Certified correlations of the spin-(½, 1) Heisenberg two-leg ladder

Each cell n ∈ ℤ has spins aₙ and bₙ of lengths ½ and 1 (ħ = 1), and

H = Σₙ [−aₙ·aₙ₊₁ − bₙ·bₙ₊₁ + 0.25 aₙ·bₙ].

Bound the mean of O = bₙ·aₙ₊₂, averaged over n, in every ground state, and then other correlations.

Bounds are rounded outwards (lower ones down, upper ones up). Widths come from the printed bounds.

The spectrum of O runs from −1 to 0.5. A matrix-product state of bond dimension χ = 48 has energy at most U = −1.4008 per cell. A ground state of H is a trial state for H + tΣₙO, so if that operator's energy is at least L(t), then t⟨O⟩ ≥ L(t) − U.

For t = 0.5, that operator is the sum of the translates of

K = −a₂·a₃ − b₁·b₂ + 0.25 a₃·b₃ + 0.5 b₁·a₃.

The lowest sectors of K begin at −1.650 for total spin 1, −1.7723 for 2 and −1.547 for 3. So ⟨O⟩ ≥ (−1.773 + 1.4008)/0.5 ≥ −0.745.

For t = −0.25, take

K = −a₂·a₃ − 0.68 b₁·b₂ − 0.32 b₂·b₃ + 0.14 a₂·b₂ + 0.11 a₃·b₃ − 0.25 b₁·a₃.

The lowest sectors of K begin at −1.3036 for total spin 2, −1.3035 for 3 and −1.25 for 4. So ⟨O⟩ ≤ (−1.304 + 1.4008)/(−0.25) ≤ −0.387.

Averaged over translations, any state's density matrix on the consecutive sites a₁, b₁, a₂, b₂, a₃, b₃, a₄, b₄, a₅ (written a₁…a₅) has equal marginals on its first and last seven spins. Minimizing the energy over all such matrices, at round values of t picked with hindsight from the optimization below, gives:

t | L(t) | ⟨O⟩
−0.5 | −1.376 | ≤ −0.049
−0.2 | −1.3088 | ≤ −0.460
−0.1 | −1.3561 | ≤ −0.447
0.2 | −1.5354 | ≥ −0.673
0.5 | −1.733 | ≥ −0.665
1 | −2.097 | ≥ −0.697

With t optimized for each side, and shown rounded, the interval closes as follows. Each row rests on separate certificates, which are not printed. Widths are fractions of the operator's spectral range.

best cluster tried of each length, by L(0) | L(0) | best t (lower, upper) | ⟨O⟩ | width | time
b₁…b₃ | −1.423 | 0.466, −0.184 | −0.733 to −0.452 | 19% | 0.07 s
b₁…a₄ | −1.423 | 0.519, −0.172 | −0.730 to −0.459 | 18% | 0.1 s
b₁…b₄ | −1.415 | 0.36, −0.164 | −0.670 to −0.462 | 14% | 0.3 s
a₁…b₄ | −1.415 | 0.34, −0.159 | −0.668 to −0.467 | 13% | 0.7 s
a₁…a₅ | −1.413 | 0.39, −0.1576 | −0.661 to −0.468 | 13% | 4 s

Without any U, a₁…a₅ allows −1 to 0.5; with U = −1.37499 (χ = 1), −0.711 to −0.333; with U = −1.3917 (χ = 2), −0.681 to −0.415.

The same method bounds other means. The last two columns, from the density matrix that gives L(0) and from the trial state, are uncertified.

operator | spectral range | proved on a₁…a₅ | width | at L(0) | trial state
aₙ·aₙ₊₁ | 1 | 0.234 to 0.25 | 1.6% | 0.247 | 0.245
bₙ·bₙ₊₁ | 3 | 0.976 to 1 | 0.80% | 0.996 | 0.991
aₙ·bₙ | 1.5 | −0.749 to −0.603 | 9.7% | −0.678 | −0.658
bₙ·aₙ₊₁ | 1.5 | −0.676 to −0.519 | 10% | −0.604 | −0.574
bₙ·aₙ₊₂ | 1.5 | −0.661 to −0.468 | 13% | −0.585 | −0.524
aₙ·aₙ₊₂ | 1 | 0.210 to 0.25 | 4.0% | 0.243 | 0.238
bₙ·bₙ₊₂ | 3 | 0.945 to 1 | 1.8% | 0.992 | 0.976
bₙ·aₙ₊₃ | 1.5 | −0.674 to −0.428 | 16% | −0.596 | −0.493
aₙ·aₙ₊₃ | 1 | 0.173 to 0.25 | 7.7% | 0.239 | 0.230

These averages over n have consequences. The spins aₙ and bₙ are entangled for at least some n, as −0.603 < −0.5, the limit for separable states. The spins bₙ and aₙ₊₁ are entangled for at least some n, as −0.519 < −0.5.